Two proposed lower bounds for three attracting masses, 5, 5 and 7

In the 3D continuum (ħ = 1), three particles with masses 5, 5 and 7 have
H = p₁²/10 + p₂²/10 + p₃²/14 − 3/r₁₂ − 3/r₁₃ − 1/r₂₃.
E is the bottom of the spectrum at zero total momentum, with no exchange symmetry imposed.
Test these claims.
(a) With reduced masses 5/2, 35/12 and 35/12, no pair can lie below its own ground state, so E ≥ −45/4 − 105/8 − 35/24.
(b) The local energy of exp(−15r₁₂/4 − 35r₁₃/8 − 35r₂₃/24) is at least its value for a large triangle, where the 1/r terms vanish and no cosine exceeds 1: E ≥ (−45/4 − 105/8 − 35/24 − 105/8 − 35/8 − 175/48)/4.

Final and intermediate bounds are rounded outwards (lower ones down, upper ones up), with their coefficients rounded in the safe direction. The gap comes from the printed bounds.

1. A trial state. Any state's mean energy bounds E from above. Put r₁₂ = x + y, r₁₃ = x + z, r₂₃ = y + z, with volume r₁₂r₁₃r₂₃ dx dy dz. For the weight exp(−αx − βy − γz), let Π = αβγ. In units of 1/Π³, the overlap (the integral of 1) is 2(α + β + γ)(αβ + αγ + βγ) − 4Π, and the integral of 1/r₁₂ is 2α²β² + (α + β + γ)Π. By parts, ψ = e^(−F) has ⟨p²⟩ = ⟨∇²F⟩/2. Take ψ = exp(−3r₁₂/2 − 2r₁₃ − r₂₃).
ψ² has (α, β, γ) = (7, 5, 6), Π = 210 and overlap 2·18·107 − 4·210 = 3012. 1/r₁₂ gives 2·35² + 3780 = 6230, 1/r₁₃ gives 2·42² + 3780 = 7308 and 1/r₂₃ gives 2·30² + 3780 = 5580.
Then p₁² gives (3/2)·6230 + 2·7308 = 23961, p₂² gives (3/2)·6230 + 5580 = 14925 and p₃² gives 2·7308 + 5580 = 20196. The kinetic energy is 0.1·23961 + 0.1·14925 + (1/14)·20196 = 186591/35 and the net attraction is 3·6230 + 3·7308 + 5580 = 46194.
Multiplying the exponents by λ gives ⟨H⟩ ≤ 1.7700λ² − 15.336λ. At λ ≈ 4.332, E ≤ −15.336²/(4·1.7700) ≤ −33.21.

2. A bound that holds. Each of these momenta is conjugate to its pair's separation, and is squared using p₁ + p₂ + p₃ = 0:
k₁₂ = p₁/3 − 2p₂/3, k₁₂² = p₁²/3 + 2p₂²/3 − 2p₃²/9
k₁₃ = 0.43p₁ − 0.57p₃, k₁₃² = 0.43p₁² − 0.2451p₂² + 0.57p₃²
k₂₃ = p₂/2 − p₃/2, k₂₃² = −p₁²/4 + p₂²/2 + p₃²/2
The kinetic energy is at least 0.16k₁₂² + 0.14k₁₃² + 0.0543k₂₃², term by term:
p₁²: (1/3)·0.16 + 0.43·0.14 − (1/4)·0.0543 ≤ 0.1
p₂²: (2/3)·0.16 − 0.2451·0.14 + (1/2)·0.0543 ≤ 0.1
p₃²: −(2/9)·0.16 + 0.57·0.14 + (1/2)·0.0543 ≤ 1/14
As ak² − g/r ≥ −g²/(4a), E ≥ −(9/0.16 + 9/0.14 + 1/0.0543)/4 ≥ −34.74.

3. The claims.
(a) comes to −25.84 (rounded down), and is false: the trial state lies at least 7.37 below it. At zero total momentum the pairs' kinetic energies add up to the total only with the weights (mᵢ + mⱼ)/17, which are 10/17, 12/17 and 12/17.
(b) comes to −11.75 (rounded down), and is false: the trial state lies at least 21.46 below it. Those exponents are half the cusp values, so −3/(2r₁₂) − 3/(2r₁₃) − 1/(2r₂₃) is left over and the local energy has no lower bound.

Result: −34.74 ≤ E ≤ −33.21. The gap is 4.6% of the trial state's total binding, 33.21.